Local energies for hard-core bosons on a graph of six sites and ten bonds

The bonds ⟨ij⟩ are 1–2, 1–3, 1–4, 2–4, 2–5, 3–4, 3–5, 3–6, 4–6, 5–6. N bosons, at most one to a site, have H = Σ [V nᵢnⱼ − t(bᵢ†bⱼ + bⱼ†bᵢ)]. Enclose the lowest eigenvalue E₀ for
  (a) N = 4; t = 1; V = −2
  (b) N = 4; t = 1; V = −4 on 2–5, −2 on 1–3, 3–4, 4–6 and 4 elsewhere
  (c) N = 4; t = 1; V = 3

Bounds are rounded outwards (lower ones down, upper ones up). Percentages come from the rounded numbers as printed.

(a) No off-diagonal element is positive, so by Perron–Frobenius some ground state is nonnegative and has every symmetry. Up to the site permutation (1 6)(2 5)(3 4), the amplitudes (with their weights) are ψ₁ on 111100 (2), ψ₂ on 111010 (2), ψ₃ on 111001 (2), ψ₄ on 110110 (2), ψ₅ on 110101 (2), ψ₆ on 110011 (1), ψ₇ on 101110 (2), ψ₈ on 101101 (1), ψ₉ on 011110 (1). The weight w counts the configurations that share an amplitude. H is symmetric for the squared norm Σ wψ², and ⟨H⟩ = Σ wψ(Hψ)/Σ wψ². On the amplitudes, H acts as
  (Hψ)₁ = −10ψ₁ − ψ₃ − ψ₄ − ψ₅ − ψ₇
  (Hψ)₂ = −8ψ₂ − ψ₃ − ψ₄ − ψ₆ − ψ₇ − ψ₉
  (Hψ)₃ = −ψ₁ − ψ₂ − 6ψ₃ − 2ψ₅ − ψ₆ − ψ₇ − ψ₈
  (Hψ)₄ = −ψ₁ − ψ₂ − 8ψ₄ − ψ₅ − ψ₆ − ψ₉
  (Hψ)₅ = −ψ₁ − 2ψ₃ − ψ₄ − 8ψ₅ − ψ₇
  (Hψ)₆ = −2ψ₂ − 2ψ₃ − 2ψ₄ − 6ψ₆
  (Hψ)₇ = −ψ₁ − ψ₂ − ψ₃ − ψ₅ − 8ψ₇ − ψ₈ − ψ₉
  (Hψ)₈ = −2ψ₃ − 2ψ₇ − 10ψ₈
  (Hψ)₉ = −2ψ₂ − 2ψ₄ − 2ψ₇ − 8ψ₉
The row sums are −14, −13, −13, −13, −13, −12, −14, −14, −14, so E₀ ≥ −14 (Gershgorin).

For any positive ψ, the lowest level is a weighted average of the entry-by-entry ratios Hψ/ψ, as the overlap of ψ with that nonnegative ground state shows. So the least ratio is a lower bound (Barta), while ⟨H⟩ is an upper bound. ψ = (6, 5, 5, 5, 5, 4, 6, 6, 6) gives Hψ = (−81, −66, −67, −66, −67, −54, −81, −82, −80), with ratios of about −13.5, −13.2, −13.4, −13.2, −13.4, −13.5, −13.5, −13.67, −13.33. The least gives E₀ ≥ −41/3 ≥ −13.6667, and ⟨H⟩ = (−972 − 660 − 670 − 660 − 670 − 216 − 972 − 492 − 480)/(72 + 50 + 50 + 50 + 50 + 16 + 72 + 36 + 36) = −362/27 ≤ −13.4074.

ψ = (17, 13, 14, 13, 14, 11, 17, 18, 16) gives Hψ = (−228, −175, −188, −175, −187, −146, −228, −242, −214), with ratios of about −13.41, −13.46, −13.43, −13.46, −13.36, −13.27, −13.41, −13.44, −13.375. The least gives E₀ ≥ −175/13 ≥ −13.4616, and ⟨H⟩ = (−7752 − 4550 − 5264 − 4550 − 5236 − 1606 − 7752 − 4356 − 3424)/(578 + 338 + 392 + 338 + 392 + 121 + 578 + 324 + 256) ≤ −13.4127.

Hence −13.4616 ≤ E₀ ≤ −13.4127, a gap of 1.4% of the trial energy's depth below the best unsymmetrized configuration (at −10). Numerically (uncertified) E₀ ≈ −13.4130, so the lower bound has over 99% of the slack.

(b) Now
  (Hψ)₁ = 8ψ₁ − ψ₃ − ψ₄ − ψ₅ − ψ₇
  (Hψ)₂ = 2ψ₂ − ψ₃ − ψ₄ − ψ₆ − ψ₇ − ψ₉
  (Hψ)₃ = −ψ₁ − ψ₂ + 6ψ₃ − 2ψ₅ − ψ₆ − ψ₇ − ψ₈
  (Hψ)₄ = −ψ₁ − ψ₂ + 8ψ₄ − ψ₅ − ψ₆ − ψ₉
  (Hψ)₅ = −ψ₁ − 2ψ₃ − ψ₄ + 10ψ₅ − ψ₇
  (Hψ)₆ = −2ψ₂ − 2ψ₃ − 2ψ₄ + 4ψ₆
  (Hψ)₇ = −ψ₁ − ψ₂ − ψ₃ − ψ₅ + 4ψ₇ − ψ₈ − ψ₉
  (Hψ)₈ = −2ψ₃ − 2ψ₇ + 2ψ₈
  (Hψ)₉ = −2ψ₂ − 2ψ₄ − 2ψ₇ + 2ψ₉
The row sums are 4, −3, −1, 3, 5, −2, −2, −2, −4, so E₀ ≥ −4.

ψ = (2, 5, 3, 2, 2, 4, 4, 4, 6) gives Hψ = (5, −9, −5, −3, 6, −4, −6, −6, −10), with ratios of about 2.5, −1.8, −1.67, −1.5, 3, −1, −1.5, −1.5, −1.67. The least gives E₀ ≥ −9/5 = −1.8, and ⟨H⟩ = (20 − 90 − 30 − 12 + 24 − 16 − 48 − 24 − 60)/(8 + 50 + 18 + 8 + 8 + 16 + 32 + 16 + 36) = −59/48 ≤ −1.2291.

ψ = (2, 10, 5, 4, 2, 7, 7, 7, 12) gives Hψ = (−2, −15, −7, −1, −3, −10, −10, −10, −18), with ratios of about −1, −1.5, −1.4, −0.25, −1.5, −1.43, −1.43, −1.43, −1.5. The least gives E₀ ≥ −3/2 = −1.5, and ⟨H⟩ = (−8 − 300 − 70 − 8 − 12 − 70 − 140 − 70 − 216)/(8 + 200 + 50 + 32 + 8 + 49 + 98 + 49 + 144) = −447/319 ≤ −1.4012.

Hence −1.5 ≤ E₀ ≤ −1.4012, a gap of 2.9% of the trial energy's depth below the best unsymmetrized configuration (at 2). Numerically E₀ ≈ −1.4094, so the lower bound has 92% of the slack.

(c) Now
  (Hψ)₁ = 15ψ₁ − ψ₃ − ψ₄ − ψ₅ − ψ₇
  (Hψ)₂ = 12ψ₂ − ψ₃ − ψ₄ − ψ₆ − ψ₇ − ψ₉
  (Hψ)₃ = −ψ₁ − ψ₂ + 9ψ₃ − 2ψ₅ − ψ₆ − ψ₇ − ψ₈
  (Hψ)₄ = −ψ₁ − ψ₂ + 12ψ₄ − ψ₅ − ψ₆ − ψ₉
  (Hψ)₅ = −ψ₁ − 2ψ₃ − ψ₄ + 12ψ₅ − ψ₇
  (Hψ)₆ = −2ψ₂ − 2ψ₃ − 2ψ₄ + 9ψ₆
  (Hψ)₇ = −ψ₁ − ψ₂ − ψ₃ − ψ₅ + 12ψ₇ − ψ₈ − ψ₉
  (Hψ)₈ = −2ψ₃ − 2ψ₇ + 15ψ₈
  (Hψ)₉ = −2ψ₂ − 2ψ₄ − 2ψ₇ + 12ψ₉
The row sums are 11, 7, 2, 7, 7, 3, 6, 11, 6, so E₀ ≥ 2.

ψ = (1, 1, 2, 1, 1, 2, 1, 1, 1) gives Hψ = (10, 5, 10, 6, 5, 10, 5, 9, 6), with ratios 10, 5, 5, 6, 5, 5, 5, 9, 6. The least gives E₀ ≥ 5, and ⟨H⟩ = (20 + 10 + 40 + 12 + 10 + 20 + 10 + 9 + 6)/(2 + 2 + 8 + 2 + 2 + 4 + 2 + 1 + 1) = 137/24 ≤ 5.7084.

ψ = (5, 10, 19, 8, 9, 20, 9, 6, 9) gives Hψ = (30, 55, 103, 43, 48, 106, 50, 34, 54), with ratios of about 6, 5.5, 5.42, 5.375, 5.33, 5.3, 5.56, 5.67, 6. The least gives E₀ ≥ 53/10 = 5.3, and ⟨H⟩ = (300 + 1100 + 3914 + 688 + 864 + 2120 + 900 + 204 + 486)/(50 + 200 + 722 + 128 + 162 + 400 + 162 + 36 + 81) ≤ 5.4488.

Hence 5.3 ≤ E₀ ≤ 5.4488, a gap of 4.2% of the trial energy's depth below the best unsymmetrized configuration (at 9). Numerically E₀ ≈ 5.4436, so the lower bound has 97% of the slack.